Casimir bounds for a Heisenberg magnet on a graph of seven sites and seven bonds

Site i has spin sᵢ and spin vector Sᵢ (ħ = 1). Enclose the lowest eigenvalue E₀ of
  (a) H = 4S₁·S₂ + 4S₁·S₃ + S₂·S₄ + 4S₃·S₅ + 4S₄·S₆ + S₄·S₇ + 4S₅·S₇, with spin 1/2 on sites 1, 2, 3, 4, 5 and 7; 5/2 on site 6
  (b) H = S₁·S₂ + S₁·S₃ + S₂·S₄ + S₃·S₅ + S₄·S₆ + S₄·S₇ + S₅·S₇, with all spins 1/2
  (c) H = 2S₁·S₂ + 3S₁·S₃ + 2S₂·S₄ + 2S₃·S₅ + 3S₄·S₆ + 2S₄·S₇ + 2S₅·S₇, with all spins 1/2

Bounds are rounded outwards (lower ones down, upper ones up). Percentages come from the rounded numbers as printed.

(a) Giving each term its own lowest eigenvalue, E₀ ≥ −41/2. Larger blocks can do better, and the addition of angular momenta solves some of them.

If the spins of two groups of sites add up to p ≥ q, the scalar product of their spin vectors is at least −q(p + 1). Allowing stars (a site with some of its neighbours), write H as the sum of the left sides in
  3S₄·S₆ ≥ −3·(1/2)·(7/2) = −21/4
  4S₁·(S₂ + S₃) ≥ −4·(1/2)·2 = −4
  S₄·(S₂ + S₆ + S₇) ≥ −(1/2)·(9/2) = −9/4
  4S₅·(S₃ + S₇) ≥ −4
The shared terms add up: 3 + 1 = 4 for S₄·S₆. So E₀ ≥ −31/2 = −15.5.

For an upper bound, take the state with
  S₄ and S₆ coupled to spin 2 up, with scalar product −7/4 and ⟨S₄ᶻ⟩ = −1/3, ⟨S₆ᶻ⟩ = 7/3
  S₅ and S₃ + S₇ (spin 1) coupled to spin 1/2 up, with scalar product −1 and ⟨S₃ᶻ⟩ = ⟨S₇ᶻ⟩ = 1/3, ⟨S₅ᶻ⟩ = −1/6
  the singlet S₁·S₂ = −3/4
The moments follow from a rule: if spins p and q are coupled to total spin S with Sᶻ = S, the first has the mean z component [S(S+1) + p(p+1) − q(q+1)]/(2S + 2). In a group of sites at its largest spin p, Sᵢ acts as sᵢ/p times the group's spin, and an inner bond gives sᵢsⱼ. A bond between separate factors of the state gives ⟨Sᵢᶻ⟩⟨Sⱼᶻ⟩. This gives ⟨H⟩ = 4·(−3/4) + 4·(−1/2) + 4·(−7/4) + (−1/3)·(1/3) + 4·(−1/2) = −127/9 ≤ −14.1111.

Hence −15.5 ≤ E₀ ≤ −14.1111, a gap of 9.8% of the trial energy's depth below the spectrum's mean (at 0). Numerically (uncertified) E₀ ≈ −14.9269, so the upper bound has 59% of the slack.

(b) Term by term, E₀ ≥ −21/4.

Allowing stars, write H as the sum of the left sides in
  S₁·(S₂ + S₃) ≥ −(1/2)·2 = −1
  S₄·(S₂ + S₆ + S₇) ≥ −(1/2)·(5/2) = −5/4
  S₅·(S₃ + S₇) ≥ −1
So E₀ ≥ −13/4 = −3.25.

For an upper bound, take 2a + 3b + 3c − 2d, where a = (1,2)(3,5)(4,6), b = (1,3)(2,4)(5,7), c = (1,2)(3,5)(4,7), d = (1,3)(4,6)(5,7) are products of singlets (↑↓ − ↓↑)/√2, with the free spin up. Between two of them, Sᵢ·Sⱼ is −3/4 or 3/4 times the overlap if their bonds link i to j in an odd or even number of steps, and otherwise 0. So
  ⟨a|H|a⟩ = (3/4)(−1 − 1 − 1) = −9/4
  ⟨a|b⟩ = 1/8, ⟨a|H|b⟩ = (3/32)(−1 − 1 − 1 − 1 − 1 − 1 − 1) = −21/32
  ⟨a|c⟩ = 1/2, ⟨a|H|c⟩ = (3/8)(−1 − 1 − 1 − 1) = −3/2
  ⟨a|d⟩ = −1/4, ⟨a|H|d⟩ = (−3/16)(−1 − 1 − 1 − 1 − 1) = 15/16
  ⟨b|H|b⟩ = (3/4)(−1 − 1 − 1) = −9/4
  ⟨b|c⟩ = 1/4, ⟨b|H|c⟩ = (3/16)(−1 − 1 − 1 − 1 − 1 − 1) = −9/8
  ⟨b|d⟩ = −1/2, ⟨b|H|d⟩ = (−3/8)(−1 − 1 − 1 − 1) = 3/2
  ⟨c|H|c⟩ = (3/4)(−1 − 1 − 1) = −9/4
  ⟨c|d⟩ = −1/8, ⟨c|H|d⟩ = (−3/32)(−1 − 1 − 1 − 1 − 1 − 1 − 1) = 21/32
  ⟨d|H|d⟩ = (3/4)(−1 − 1 − 1) = −9/4
and ⟨H⟩ = [4·(−9/4) + 12·(−21/32) + 12·(−3/2) − 8·(15/16) + 9·(−9/4) + 18·(−9/8) − 12·(3/2) + 9·(−9/4) − 12·(21/32) + 4·(−9/4)]/[4 + 12·(1/8) + 12·(1/2) − 8·(−1/4) + 9 + 18·(1/4) − 12·(−1/2) + 9 − 12·(−1/8) + 4] = −276/95 ≤ −2.9052.

Hence −3.25 ≤ E₀ ≤ −2.9052, a gap of 12% of the trial energy's depth below the spectrum's mean (at 0). Numerically E₀ ≈ −3.0449, so the lower bound has 59% of the slack.

(c) Term by term, E₀ ≥ −12.

Allowing stars, write H as the sum of the left sides in
  S₁·S₃ ≥ −(1/2)·(3/2) = −3/4
  S₄·S₆ ≥ −3/4
  2S₁·(S₂ + S₃) ≥ −2·(1/2)·2 = −2
  2S₄·(S₂ + S₆ + S₇) ≥ −2·(1/2)·(5/2) = −5/2
  2S₅·(S₃ + S₇) ≥ −2
Here 1 + 2 = 3 for S₁·S₃, S₄·S₆. So E₀ ≥ −8.

For an upper bound, take −3a + 5b − 3c − 2d, where a = (1,2)(3,5)(4,6), b = (1,3)(4,6)(5,7), c = (1,3)(2,4)(5,7), d = (1,2)(3,5)(4,7). So
  ⟨a|H|a⟩ = (3/4)(−2 − 2 − 3) = −21/4
  ⟨a|b⟩ = −1/4, ⟨a|H|b⟩ = (−3/16)(−2 − 3 − 2 − 3 − 2) = 9/4
  ⟨a|c⟩ = 1/8, ⟨a|H|c⟩ = (3/32)(−2 − 3 − 2 − 2 − 3 − 2 − 2) = −3/2
  ⟨a|d⟩ = 1/2, ⟨a|H|d⟩ = (3/8)(−2 − 2 − 3 − 2) = −27/8
  ⟨b|H|b⟩ = (3/4)(−3 − 3 − 2) = −6
  ⟨b|c⟩ = −1/2, ⟨b|H|c⟩ = (−3/8)(−3 − 2 − 3 − 2) = 15/4
  ⟨b|d⟩ = −1/8, ⟨b|H|d⟩ = (−3/32)(−2 − 3 − 2 − 2 − 3 − 2 − 2) = 3/2
  ⟨c|H|c⟩ = (3/4)(−3 − 2 − 2) = −21/4
  ⟨c|d⟩ = 1/4, ⟨c|H|d⟩ = (3/16)(−2 − 3 − 2 − 2 − 2 − 2) = −39/16
  ⟨d|H|d⟩ = (3/4)(−2 − 2 − 2) = −9/2
and ⟨H⟩ = [9·(−21/4) − 30·(9/4) + 18·(−3/2) + 12·(−27/8) + 25·(−6) − 30·(15/4) − 20·(3/2) + 9·(−21/4) + 12·(−39/16) + 4·(−9/2)]/[9 − 30·(−1/4) + 18·(1/8) + 12·(1/2) + 25 − 30·(−1/2) − 20·(−1/8) + 9 + 12·(1/4) + 4] = −253/37 ≤ −6.8378.

Hence −8 ≤ E₀ ≤ −6.8378, a gap of 17% of the trial energy's depth below the spectrum's mean (at 0). Numerically E₀ ≈ −7.1287, so the lower bound has 75% of the slack.